Beyond T2 with three-electron density matrices: the H₇⁻ ring at 0.8 Å, (8e, 7o)

The 7 protons lie in order on a regular polygon with the side 0.8 Å. H is the Coulomb Hamiltonian of 8 electrons in all 7 orbitals of STO-6G, taken as natural orbitals of the lowest ¹A₁. This finite model is defined by its integrals in double precision, and its lower bounds say nothing about the continuum.

Orbitals (C2v labels; main atomic weights):
1 (a₁): σ; H2/H7 1s 48%, H1 1s 37%
2 (b₂): σ; H3/H6 1s 51%, H2/H7 1s 40%
3 (a₁): σ; H4/H5 1s 69%, H3/H6 1s 20%
4 (a₁): mixed; H3/H6 1s 45%, H4/H5 1s 26%
5 (b₂): mixed; H2/H7 1s 49%, H4/H5 1s 38%
6 (b₂): σ*; H4/H5 1s 54%, H3/H6 1s 35%
7 (a₁): σ*; H2/H7 1s 47%, H1 1s 29%

The determinant Φ with occupations |2220200⟩ lies at −2.9088 hartree. E is H's lowest singlet eigenvalue, in millihartree (mEh) from there, and −E will be called the correlation energy. How much of the gap that the two-electron conditions leave do the four three-electron conditions close, and which of them matter?

Energy bounds are rounded outwards (lower ones down, upper ones up). The gaps and percentages that follow come from the printed numbers, except the last sentence's shares, which are rounded to add up to 100%.

⟨H⟩ is linear in the one- and two-electron density matrices (the moments), so its minimum under conditions that every state obeys is a lower bound, here certified in interval arithmetic. The minimizing moments are called the optimum. With annihilators a, occupations n = a†a and their total N, ⟨B†B⟩ ≥ 0 for any linear combination B of monomials aa (D), a†a† (Q) or a†a (G). For aaa (T1) or a†aa (T2), the three-electron terms cancel in ⟨B†B + BB†⟩ ≥ 0. The moments are spin-invariant, and obey the sum rules ⟨X(N − 8)⟩ = ⟨XS_z⟩ = 0 for X = 1 or a†a.

Full CI (254 ¹A₁ functions) gives a state Ψ with the leading weights |2220200⟩ 0.485, |2222000⟩ 0.485, |2211110⟩ 0.013, |2121101⟩ 0.0094, |2202020⟩ 0.00046, |2200220⟩ 0.00045. With such a weight, Φ may lie well above the Hartree–Fock determinant, which would make relative gaps look smaller. Another singlet has practically the same energy, so an optimum may resemble a mixture of states more than Ψ. Ψ proves E ≤ −90.6552 and is numerically exact, so a lower bound's gap to that is its own slack. With two-electron moments alone:
conditions | E ≥ | gap | gap over −E | seconds
DQG | −127.1 | 36.4448 | 40% | 0.1
DQG+T1 | −109.91 | 19.2548 | 21% | 0.2
DQG+T1+T2 | −97.38 | 6.7248 | 7.4% | 1.6

T1 and T2 each ask only that a sum of two squares be positive. With three-electron moments as further unknowns, each square can be held positive alone: ⟨B†B⟩ ≥ 0 for B of type aaa (D3) and a†a†a† (Q3), which add up to T1, and a†aa (E3) and a†a†a (F3), which add up to T2. The sum rules, now also with X = a†a†aa, tie the 56 electron triples to the 28 pairs. The unknowns grow from 353 to 3,871, and the new conditions are matrices of these sizes, by spatial symmetry.
operators | a₁ | b₂
D3, Q3, spin 1/2 | 56 | 56
D3, Q3, spin 3/2 | 16 | 19
E3, F3, spin 1/2 | 172 | 171
E3, F3, spin 3/2 | 72 | 75

Each line below adds some of them to DQG+T1+T2. An eigenvalue is the least value of a condition's mean square over B with coefficients of norm 1, and the last column has those below −10⁻⁵ of the conditions left out, at the optimum found. That optimum is uncertified. Its three-electron moments do not enter ⟨H⟩ and need not be unique, so one violated inequality can sometimes be mended at no cost, even where the whole condition cannot.
added | E ≥ | gap over −E | share of the DQG+T1+T2 gap closed | seconds | eigenvalues
D3 and Q3 | −97.10 | 7.1% | 4.2% | 30 | E3 −0.0066, F3 −0.015
E3 | −93.33 | 3.0% | 60% | 33 | D3 −0.00004, Q3 −0.0014, F3 −0.0078
F3 | −91.289 | 0.70% | 91% | 37 | D3 −0.00056, Q3 −0.00003, E3 −0.0017
E3 and F3 | −90.8164 | 0.18% | 98% | 45 | D3 −0.00001, Q3 −0.00003
all four | −90.8039 | 0.16% | 98% | 47 | –

With D3 and Q3, the optimum violates F3, for example on orbitals 2, 3 [σ], 4, 5 [mixed] and 7 [σ*]. Take B₁ = a†₂↑a†₄↑a₇↓ and B₂ = a†₃↑a†₅↑a₇↓.
rounded mean of | Ψ | optimum
B₁†B₁ = (1−n₂↑)(1−n₄↑)n₇↓ = n₇↓ − n₂↑n₇↓ − n₄↑n₇↓ + n₂↑n₄↑n₇↓ | 0.00047 | 0.00041
B₂†B₂ = (1−n₃↑)(1−n₅↑)n₇↓ | 0.00015 | 0.00011
B₁†B₂ = n₇↓a†₃↑a†₅↑a₄↑a₂↑ | 0.00005 | −0.00037
In the last column the cross term's size exceeds the Cauchy–Schwarz limit √(0.00041×0.00011) = 0.00021. For B = B₁ + B₂, ⟨B†B⟩ = 0.00041 + 0.00011 − 2×0.00037 = −0.00022, against 0.00072 in Ψ. T2 lets this pass, because the optimum's ⟨BB†⟩ is about 0.98, which makes up for it. Imposing this 2×2 block alone gains next to nothing.

With E3, the optimum violates F3, for example on orbitals 1, 2, 3 [σ] and 4, 5 [mixed]. Take B₁ = a†₁↑a†₂↑a₅↓ and B₂ = a†₁↑a†₃↑a₄↓.
rounded mean of | Ψ | optimum
B₁†B₁ = (1−n₁↑)(1−n₂↑)n₅↓ = n₅↓ − n₁↑n₅↓ − n₂↑n₅↓ + n₁↑n₂↑n₅↓ | 0.00003 | 0.00003
B₂†B₂ = (1−n₁↑)(1−n₃↑)n₄↓ | 0.00002 | −0.00004
B₁†B₂ = −(1−n₁↑)a†₃↑a†₅↓a₄↓a₂↑ | 0.00001 | −0.00028
The last column's −0.00004 for B₂ is already impossible, and the cross term makes it worse. For B = B₁ + B₂, ⟨B†B⟩ = 0.00003 − 0.00004 − 2×0.00028 = −0.00057, against 0.00007 in Ψ. T2 lets this pass, because the optimum's ⟨BB†⟩ is about 0.97, which makes up for it. Imposing this 2×2 block alone gains next to nothing.

With F3, the optimum violates E3, for example on orbitals 2, 3 [σ], 4 [mixed] and 6, 7 [σ*]. Take B₁ = a†₄↓a₃↑a₂↑ and B₂ = a†₄↓a₇↑a₆↑.
rounded mean of | Ψ | optimum
B₁†B₁ = n₂↑n₃↑(1−n₄↓) = n₂↑n₃↑ − n₂↑n₃↑n₄↓ | 0.48804 | 0.48327
B₂†B₂ = (1−n₄↓)n₆↑n₇↑ | 0.00008 | −0.00001
B₁†B₂ = (1−n₄↓)a†₂↑a†₃↑a₇↑a₆↑ | −0.00497 | −0.00465
The last column's −0.00001 for B₂ is already impossible, and the cross term makes it worse. For B = B₁ + 61B₂, ⟨B†B⟩ = 0.48327 − 3721×0.00001 − 122×0.00465 = −0.12124, against 0.17938 in Ψ. T2 lets this pass, because the optimum's ⟨BB†⟩ is about 1828, which makes up for it. Imposing this 2×2 block alone gains next to nothing.

The optima can be compared with Ψ. In this selection, n with no arrow counts both spins, and S is an orbital's spin.
rounded mean of | Ψ | all four | DQG+T1+T2 | DQG
n₁ | 1.997 | 1.990 | 1.988 | 1.982
n₂ | 1.986 | 1.978 | 1.976 | 1.969
n₃ | 1.982 | 1.982 | 1.980 | 1.973
n₄, n₅ | 1.001 | 1.007 | 1.008 | 1.014
n₆ | 0.019 | 0.017 | 0.021 | 0.024
n₇ | 0.015 | 0.017 | 0.021 | 0.024
a†₅↑a†₅↓a₄↓a₄↑ | −0.486 | −0.243 | −0.234 | −0.217
a†₆↑a†₆↓a₃↓a₃↑ | −0.030 | −0.027 | −0.028 | −0.040
a†₇↑a†₇↓a₂↓a₂↑ | −0.025 | −0.022 | −0.023 | −0.042
S₄·S₆ | −0.007 | −0.006 | −0.006 | −0.005
S₅·S₆ | −0.007 | −0.006 | −0.006 | −0.005

So −90.8039 ≤ E ≤ −90.6552. The three-electron conditions divide the gap by about 6.7248/0.1487 = 45, for 29 times the run time. What is left is the sum of the certificate's squares in Ψ. In the one found, before rounding, F3 holds 52%, E3 holds 43% and Q3 holds 5%.